Extinction rate of a population with threshold infection and erosion

Each site of an infinite chain is empty (0) or holds a particle (1). Strings of adjacent sites change as follows:
1 → 0 at rate 1
100 → 110, 001 → 011 and 101 → 111 at rate 1.5 each
10 → 00 and 01 → 00 at rate 1.5 each
Bound the gap α above the empty state: the supremum of the rates at which the mean particle number decays exponentially from every finite start.

Bounds are rounded outwards (lower ones down, upper ones up). Percentages come from the printed bounds.

Let [w] count the occurrences of a pattern w, with * for any site, and let a prime denote the expected rate of change. Empty sites can be eliminated, as in [10] = [1] − [11]. Then
[1]′ = −[1] − 1.5[1*1] + 1.5[111]

Lower bounds. These equations need not close. It is enough to find a combination F, at least a multiple of the particle number, with F′ ≤ −γF in every finite configuration; then α ≥ γ.
- F = [1] has F′ = −[1] − 1.5[1*1] + 1.5[111]. On the configurations 1, 11, 101, 111, 1001, 1011, 1101, 1111, −F′/F is 1.00, 1.00, 1.75, 1.00, 1.00, 1.50, 1.50, 1.00. In general −F′ − F = 1.5[101] ≥ 0, so α ≥ 1.

Upper bounds. Ending the process once its particles span more than 3 sites only speeds the decay. The shapes 1, 11, 101, 111 then have the generator G = [[−7,3,0,0], [5,−8,0,3], [8,0,−12.5,1.5], [0,5,1,−9]]. The vector f = (23, 36, 22, 30) has −Gf = (53, 83, 46, 68) ≤ 2.31f, so α ≤ 2.31. Widths 2, 4, 6, 9, 12 with f optimized give 3.60, 1.71, 1.27, 1.102, 1.0711 (the last in 4 s).

An F with F′ ≥ −γF likewise gives α ≤ γ. Linear programs over the patterns up to each length, verified in integers, give:
length | α ≥ | α ≤ | seconds
1 | 1.000 | 2.50 | 0.2
2 | 1.000 | 1.78 | 0.2
3 | 1.035 | 1.29 | 0.3
4 | 1.053 | 1.20 | 0.3
5 | 1.060 | 1.141 | 0.4
6 | 1.0630 | 1.108 | 0.7
8 | 1.0639 | 1.078 | 14

So 1.0639 ≤ α ≤ 1.0711, a width of 0.67% of the upper bound. Counts of single sites reach 93% of the upper bound.